The equation of state of the Hubbard model on the ladder with decorated rungs

Spin-½ electrons move on an infinite one-dimensional lattice with sites A, B and C in each cell. Each cell's bonds, with the far end's cell offset in brackets, are of two types:
  α (legs): A–A(1), C–C(1)
  β (rungs): A–B, B–C
Coordination numbers are 3 for A and C, and 2 for B.

  H = −Σ_bonds t T_ij + Σ_sites U d_i,

with T_ij = Σ_σ (c†_iσ c_jσ + h.c.), n_i = n_i↑ + n_i↓ and d_i = n_i↑ n_i↓. Here t = 1 and U = 16. Let e(n) be the ground-state energy per site at n electrons per site. What do bounds on it prove about the chemical potential, the charge gap at n = 2/3 and phase separation?

Bounds are rounded outwards (lower ones down, upper ones up), the lines' intercepts down and trial values Φ up. Percentages come from the printed numbers.

Lower bounds come from Anderson's argument. In a symmetry-averaged state equivalent terms have equal means, so one cell of H − μ Σ n_i has the same mean as any cluster operator h with the same total coefficient for each type of term. That mean is at least the lowest level of h over all particle numbers. The equivalent sites are A ~ C. The coefficients are optimized on the sites A0 A1 B1 A2, and then on A0 B0 C0 A1 B1 C1 A2 C2, there with T_ij and S_i·S_j allowed on further pairs (S_i the spin at i), in 8 s a point. Sites are named by position, so B1 is site B of cell 1. Upper bounds are from matrix-product states of bond dimension up to 56. The gap between the two is given relative to the energy that the upper bound gains over uncorrelated sites, filled at random so as to minimize just the on-site terms.

At n = 2/3, with sites numbered from 1 as listed, the coefficients on four sites, at μ = 0.86, round to
  h = −2(T_12 + T_24)/2 − 2 T_23 + 6.54(d_1 + d_4)/2 + 25.46 d_2 + 16 d_3 − 0.32(n_1 + n_4)/2 − 1.4 n_2 − 0.86 n_3.
With 0, 1, 2, … electrons the lowest levels are about 0.00, −3.51, −4.564, −4.560, −3.82, −0.80, 2.76, 18.26, 42.84. The proved minimum gives e ≥ [−4.5640 + 0.86 × 2]/3 = −0.948.

The table's other lower bounds, including all those on 8 sites, come from separate certificates that are not shown. Unless stated otherwise, what follows uses the better lower bound in each row. Each certificate holds at every density, as a line of slope μ below e(n).
n | lower bound, 4 sites | lower bound, 8 sites | upper bound | uncorrelated sites | gap | the better bound's line
1/6 | −0.456 | −0.437 | −0.406 | 0 | 7.6% | −0.048 − 2.334n
1/3 | −0.808 | −0.723 | −0.653 | 0 | 11% | −0.321 − 1.207n
1/2 | −1.023 | −0.848 | −0.769 | 0 | 10% | −0.75 − 0.196n
2/3 | −0.948 | −0.829 | −0.736 | 0 | 13% | −1.233 + 0.606n
5/6 | −0.704 | −0.617 | −0.537 | 0 | 15% | −2.097 + 1.776n
1 | −0.291 | −0.226 | −0.208 | 0 | 8.7% | −8.226 + 8n
7/6 | 1.963 | 2.050 | 2.130 | 2.667 | 15% | −14.545 + 14.224n
Exactly, e(0) = 0 and e(2) = 16.

Since e is convex, its slopes on either side of n lie between those of any chords to a lower and a higher density. The best chords give:
  n = 1/6: μ ≥ (−0.437 − 0)/(1/6) ≥ −2.63 and μ ≤ (−0.653 + 0.437)/(1/6) ≤ −1.29
  n = 1/3: μ ≥ (−0.723 + 0.406)/(1/6) ≥ −1.91 and μ ≤ (−0.769 + 0.723)/(1/6) ≤ −0.27
  n = 1/2: μ ≥ (−0.848 + 0.653)/(1/6) ≥ −1.17 and μ ≤ (−0.736 + 0.848)/(1/6) ≤ 0.68
  n = 2/3: μ ≥ (−0.829 + 0.769)/(1/6) ≥ −0.36 and μ ≤ (−0.537 + 0.829)/(1/6) ≤ 1.76
  n = 5/6: μ ≥ (−0.617 + 0.736)/(1/6) ≥ 0.71 and μ ≤ (−0.208 + 0.617)/(1/6) ≤ 2.46
  n = 1: μ ≥ (−0.226 + 0.537)/(1/6) ≥ 1.86 and μ ≤ (2.130 + 0.226)/(1/6) ≤ 14.14
  n = 7/6: μ ≥ (2.050 + 0.208)/(1/6) ≥ 13.54 and μ ≤ (16 − 2.050)/(5/6) ≤ 16.74
The charge gap at n = 2/3, the jump of the slope, is at most 1.76 + 0.36 = 2.12. Chords cannot show that it is positive.

If two densities coexist, e is linear between them. That rules out these pairs, and any that enclose them:
  0 and 1/3: mixed with weights 1/2 and 1/2, they have energy at least −0.362, but e(1/6) ≤ −0.406;
  1/6 and 1/2: mixed with weights 1/2 and 1/2, they have energy at least −0.643, but e(1/3) ≤ −0.653;
  1/2 and 5/6: mixed with weights 1/2 and 1/2, they have energy at least −0.733, but e(2/3) ≤ −0.736;
  2/3 and 1: mixed with weights 1/2 and 1/2, they have energy at least −0.528, but e(5/6) ≤ −0.537;
  5/6 and 7/6: mixed with weights 1/2 and 1/2, they have energy at least 0.716, but e(1) ≤ −0.208;
  1 and 2: mixed with weights 5/6 and 1/6, they have energy at least 2.478, but e(7/6) ≤ 2.130.

At a given μ the density minimizes e − μn. A line a + sn and a trial value Φ of e − μn then require a + (s − μ)n ≤ Φ.
  At μ = 1 the state with n = 2/3 reaches −1.402, so n ≥ (−1.402 + 0.750)/(−0.196 − 1) ≥ 0.54 and n ≤ (−1.402 + 2.097)/(1.776 − 1) ≤ 0.90.
  At μ = 4.5 the state with n = 1 reaches −4.708, so n ≥ (−4.708 + 2.097)/(1.776 − 4.5) ≥ 0.95 and n ≤ (−4.708 + 8.226)/(8 − 4.5) ≤ 1.01.
  At μ = 7.5 the state with n = 1 reaches −7.708, so n ≥ (−7.708 + 2.097)/(1.776 − 7.5) ≥ 0.98 and n ≤ (−7.708 + 14.545)/(14.224 − 7.5) ≤ 1.02.
  At μ = 11 the state with n = 1 reaches −11.208, so n ≥ (−11.208 + 8.226)/(8 − 11) ≥ 0.99 and n ≤ (−11.208 + 14.545)/(14.224 − 11) ≤ 1.04.